A one-dimensional complex A₃BC with contact forces

The real line holds three bosons A of mass 4 and charge −1, one particle B of mass 1 and charge −1 and one particle C of mass 2 and charge 6. H = Σpᵢ²/2mᵢ + Σgᵢⱼδ(xᵢ − xⱼ) over ten pairs (ħ = 1), with the charges' products g(AA) = 1, g(AB) = 1, g(AC) = −6 and g(BC) = −6. Is A₃BC stable, and where is the bottom E of its spectrum?

Decimal bounds are rounded outwards (lower ones down, upper ones up). Percentages come from the printed bounds.

A pair of reduced mass μ has the cusp exp(−κ|x|), with κ = −μg: κ(AA) = −1 × 2 = −2, κ(AB) = −1 × 4/5 = −4/5, κ(AC) = 6 × 4/3 = 8 and κ(BC) = 6 × 2/3 = 4. So AC is bound at −½ × 8 × 6 = −24 and BC is bound at −½ × 4 × 6 = −12.

Hall–Post: the internal kinetic energy is the sum of the pairs' relative ones with weights (mᵢ + mⱼ)/15, and each weight divides that pair's energy. Dropping the AA and AB repulsion leaves E ≥ −3 × 24/(2/5) − 12/(1/5) = −240.

Barta: E is at least the least Hψ/ψ of any positive ψ. The product ψ of the ten cusps cancels every δ, and decays in each gap at the rate a = Σκ of the pairs spanning it. With vᵢ = −∂ᵢ ln ψ/mᵢ, the ten orderings up to reflection have
ordering | a | v | Hψ/ψ = −Σ½mv² | probability
AAABC | 16/5, 52/5, 108/5, 28 | −4/5, −9/5, −14/5, −32/5, 14 | −5998/25 | 0.0053
AAACB | 16/5, 52/5, 108/5, 8/5 | −4/5, −9/5, −14/5, 10, 8/5 | −3118/25 | 0.0928
AABAC | 16/5, 52/5, 76/5, 28 | −4/5, −9/5, −24/5, −16/5, 14 | −5894/25 | 0.0075
AABCA | 16/5, 52/5, 76/5, 16/5 | −4/5, −9/5, −24/5, 6, 4/5 | −1414/25 | 0.0660
AACAB | 16/5, 52/5, 32/5, 8/5 | −4/5, −9/5, 2, 6/5, 8/5 | −398/25 | 0.3133
AACBA | 16/5, 52/5, 32/5, 16/5 | −4/5, −9/5, 2, 16/5, 4/5 | −454/25 | 0.1567
ABAAC | 16/5, 32/5, 76/5, 28 | −4/5, −16/5, −11/5, −16/5, 14 | −5814/25 | 0.0123
ABACA | 16/5, 32/5, 76/5, 16/5 | −4/5, −16/5, −11/5, 6, 4/5 | −1334/25 | 0.1072
ACAAB | 16/5, 76/5, 32/5, 8/5 | −4/5, −6, 11/5, 6/5, 8/5 | −1278/25 | 0.2144
BAAAC | 8/5, 32/5, 76/5, 28 | −8/5, −6/5, −11/5, −16/5, 14 | −5758/25 | 0.0245
The least value, in AAABC, proves E ≥ −5998/25 = −239.9200. The probabilities go as 1/Πa, and averaging with their unrounded values gives E ≤ −51.3658.

The v need not be a gradient. Squaring ∂ᵢ + mᵢvᵢ proves E ≥ −max Σ½mv² whenever the separation speeds of two neighbours, before and after their exchange, add up to at least −2g: −2 for AA, −2 for AB, 12 for AC and 12 for BC. The optimum rounds to this, with v reversed and negated in mirror images.
ordering | v | Σ½mv²
AAABC | 0, −0.58, −1.58, −6.63, 7.61 | 85.55615
AAACB | −0.63, −1.63, −2.63, 7.28, 5.04 | 85.6406
AABAC | −0.13, −1.13, −4.69, −1.64, 8.16 | 85.55045
AABCA | −1.52, −2.52, −6.63, 2.32, 4.52 | 85.54325
AACAB | −2.57, −3.57, 1.97, 4.06, 4.43 | 85.36015
AACBA | −2.58, −3.58, 2.7, 5.75, 3.38 | 85.61565
ABAAC | −0.42, −2.63, −1.07, −2.07, 8.42 | 85.56725
ABACA | −2.15, −4.81, −2.7, 3.02, 4.53 | 85.55525
ACAAB | −4.51, −3.25, 3.21, 2.21, 2.87 | 85.73755
BAAAC | −0.56, −0.35, −1.35, −2.35, 8.39 | 85.4839
In BAAAC, for instance, BA has 0.21 − 2.21 = −2 with ABAAC, AA has 2 × (−1) = −2 and AC has 10.74 + 1.26 = 12 with BAACA. Hence E ≥ −85.73755.

For an upper bound, let the rate in a gap depend freely on the two groups that it separates: a = 9.4 for A–A₂BC, 3.2 for B–A₃C, 21.2 for C–A₃B, 16.5 for A₂–ABC, 12.5 for AB–A₂C, 18.7 for AC–A₂B and 20 for BC–A₃.
ordering | probability, rounded to sum to 1 | v | Σ½mv² | contacts Σga
AAABC | 0.0230 | −2.35, −1.775, −0.875, −1.2, 10.6 | 132.0 | 9.4 + 16.5 + 20 − 127.2 = −81.3
AAACB | 0.1526 | −2.35, −1.775, −0.875, 8.4, 3.2 | 94.56 | 9.4 + 16.5 − 120 − 19.2 = −113.3
AABAC | 0.0246 | −2.35, −1.775, −2.2, −0.625, 10.6 | 132.9 | 9.4 + 16.5 + 18.7 − 127.2 = −82.6
AABCA | 0.0556 | −2.35, −1.775, −2.2, 4.65, 2.35 | 52.43 | 9.4 + 16.5 − 112.2 − 56.4 = −142.7
AACAB | 0.2442 | −2.35, −1.775, 2, 2.325, 3.2 | 37.28 | 9.4 − 99 − 75 + 3.2 = −161.4
AACBA | 0.0831 | −2.35, −1.775, 2, 3.1, 2.35 | 37.20 | 9.4 − 99 − 75 + 9.4 = −155.2
ABAAC | 0.0325 | −2.35, −3.1, −1.55, −0.625, 10.6 | 133.8 | 9.4 + 12.5 + 18.7 − 127.2 = −86.6
ABACA | 0.0734 | −2.35, −3.1, −1.55, 4.65, 2.35 | 53.32 | 9.4 + 12.5 − 112.2 − 56.4 = −146.7
ACAAB | 0.2155 | −2.35, −4.65, 1.55, 2.325, 3.2 | 53.40 | −56.4 − 112.2 + 12.5 + 3.2 = −152.9
BAAAC | 0.0955 | −3.2, −2.325, −1.55, −0.625, 10.6 | 133.9 | 3.2 + 12.5 + 18.7 − 127.2 = −92.8
The unrounded entries give E ≤ −68.4130, and sums of 3, 8 and 24 such functions, with identical particles told apart and then symmetrized, give −70.5065, −71.7846 and −72.6611 (3.9 s).

Against E ≤ −72.6611, relative gaps are 230% for Hall–Post, 230% for Barta and 18% for the unrounded v, whose bound is −85.5586 (30 ms). Dropping the AA repulsion lowers that to −97.289. Dropping the AB repulsion lowers that to −92.661.

The same bound on the fragments gives thresholds of at least −78.2409 for B + A₃C, at least −60.6974 for A + A₂BC, at least −51.2071 for AB + A₂C, at least −35.4568 for A₂ + ABC, −24 for AC + A₂B, −12 for BC + A₃ and 0 for C + A₃B. The upper bound is not below the value for B + A₃C, so stability is left open.